A wire network of seven cells at flux 1/6 per square

· · 1 1 ·
2 2 3 4 5
2 2 3 · ·
6 7 · · ·

Equal digits mark the unit squares of one cell, and thin wires follow the cells' outlines. With f = 1/6 flux quanta per square, bound the lowest eigenvalue λ of (−i d/ds − a)², where a is the vector potential along a wire and junctions are Kirchhoff. In a superconductor, λ sets the Little–Parks shift of Tc.

Bounds are rounded outwards (lower ones down, upper ones up). Percentages come from the printed bounds.

From the picture's lower left corner, the junctions are at A(2, 3), B(3, 3), C(4, 3), D(3, 2), E(4, 2), F(0, 1), G(1, 1), H(2, 1), I(1, 0). A ring of length P whose flux is δ from an integer costs at least (2πδ/P)². Share out each wire's kinetic energy among rings:

cells enclosed | wires | P | flux | level | share | share×level ≥
1 | AB AC BC | 6 | 1/3 | π²/81 | 1/6 | 0.0203
2 | AF AH FG GH | 8 | 2/3 | π²/144 | 1/2 | 0.0342
3 | AB AH BD DH | 6 | 1/3 | π²/81 | 1/6 | 0.0203
5 | CE CE′ | 4 | 1/6 | π²/144 | 1/2 | 0.0342
6 | FG FI GI | 4 | 1/6 | π²/144 | 1/2 | 0.0342
7 | GH GI HI | 4 | 1/6 | π²/144 | 1/2 | 0.0342
1, 3 | AC AH BC BD DH | 10 | 2/3 | π²/225 | 1/3 | 0.0146
1, 4 | AB AC BD CE DE | 8 | 1/2 | π²/64 | 1/6 | 0.0257
4, 5 | BC BD CE′ DE | 6 | 1/3 | π²/81 | 1/6 | 0.0203
2, 3, 6, 7 | AB AF BD DH FI HI | 12 | 4/3 | π²/324 | 1/6 | 0.0050
2, 3, 4, 6, 7 | AB AF BC CE DE DH FI HI | 14 | 3/2 | π²/196 | 1/3 | 0.0167

No wire's shares may exceed 1 in all, and each wire collects share×level from every ring through it. The phase θ is for later.

wire | cells beside it | ℓ | θ = 2πf∫x dy | share used | cost per probability
AB | 1, 3 | 1 | 0 | 1 | 0.0203 + 0.0203 + 0.0257 + 0.0050 + 0.0167 = 0.0880
AC | 1 | 4 | −2π/3 | 2/3 | 0.0203 + 0.0146 + 0.0257 = 0.0606
AF | 2 | 4 | 0 | 1 | 0.0342 + 0.0050 + 0.0167 = 0.0559
AH | 2, 3 | 2 | −4π/3 | 1 | 0.0342 + 0.0203 + 0.0146 = 0.0691
BC | 1, 4 | 1 | 0 | 1 | 0.0203 + 0.0146 + 0.0203 + 0.0167 = 0.0719
BD | 3, 4 | 1 | −π | 1 | 0.0203 + 0.0146 + 0.0257 + 0.0203 + 0.0050 = 0.0859
CE | 4, 5 | 1 | −4π/3 | 1 | 0.0342 + 0.0257 + 0.0167 = 0.0766
CE′ | 5 | 3 | −5π/3 | 2/3 | 0.0342 + 0.0203 = 0.0545
DE | 4 | 1 | 0 | 2/3 | 0.0257 + 0.0203 + 0.0167 = 0.0627
DH | 3 | 2 | −π | 1 | 0.0203 + 0.0146 + 0.0050 + 0.0167 = 0.0566
FG | 2, 6 | 1 | 0 | 1 | 0.0342 + 0.0342 = 0.0684
FI | 6 | 2 | 0 | 1 | 0.0342 + 0.0050 + 0.0167 = 0.0559
GH | 2, 7 | 1 | 0 | 1 | 0.0342 + 0.0342 = 0.0684
GI | 6, 7 | 1 | −π/3 | 1 | 0.0342 + 0.0342 = 0.0684
HI | 7 | 2 | −2π/3 | 1 | 0.0342 + 0.0050 + 0.0167 = 0.0559

The cheapest wire bounds the whole, so λ ≥ 0.0545, set by CE′. From above, London's trial state has constant modulus. If its phase winds (0, 1, 0, 0, 0, 0, 0) times around the cells, its loop currents 2πj obey Kirchhoff's equations, with lengths as resistances and winding − flux as the source:

6j₁ − j₃ − j₄ = −1/3
8j₂ − 2j₃ − j₆ − j₇ = 1 − 2/3
−j₁ − 2j₂ + 6j₃ − j₄ = −1/3
−j₁ − j₃ + 4j₄ − j₅ = −1/6
−j₄ + 4j₅ = −1/6
−j₂ + 4j₆ − j₇ = −1/6
−j₂ − j₆ + 4j₇ = −1/6

Thus j ≈ (−0.0865, 0.0073, −0.0844, −0.1011, −0.0669, −0.0531, −0.0531), and Σj×(right side) ≈ 0.1051. Times 4π², over the total length 27, this gives λ ≤ 0.1537. The windings (1, 1, 0, 0, 0, 0, 0) give the next-lowest value, 0.1704.

Solving on each wire gives an exact count. The levels below k² number Σ⌊kℓ/π⌋ plus the negative pivots of the Hermitian matrix with diagonal Σ cot kℓ and off-diagonals −Σexp(iθ)/sin kℓ.

Here every kℓ is below π, so only the pivots count.

k | pivots, A to I | count
0.3452 | 4.38, 6.35, 4.98, 5.08, 1.53, 3.78, 6.03, 3.69, 0.0013 | 0
0.3453 | 4.37, 6.34, 4.98, 5.08, 1.53, 3.77, 6.03, 3.69, −0.0014 | 1

The count gives 0.119163 ≤ λ ≤ 0.119233. The rings reach 46% of that upper bound, and London's exceeds it by 29%.

The three methods at this and other fields:

flux f | rings' bound, best shares | λ | London's bound | windings
1/12 | 0.0347 | 0.0738 to 0.0739 | 0.0885 | (0, 0, 0, 0, 0, 0, 0)
1/6 | 0.0582 | 0.119163 to 0.119233 | 0.154 | (0, 1, 0, 0, 0, 0, 0)
1/4 | 0.0986 | 0.171 to 0.172 | 0.232 | (0, 1, 1, 0, 0, 0, 0)
1/3 | 0.0537 | 0.186 to 0.187 | 0.296 | (1, 1, 1, 0, 0, 0, 0)
5/12 | 0.0567 | 0.168 to 0.169 | 0.331 | (1, 2, 1, 0, 1, 0, 0)
1/2 | 0.0783 | 0.134 to 0.135 | 0.300 | (1, 2, 1, 0, 1, 0, 1)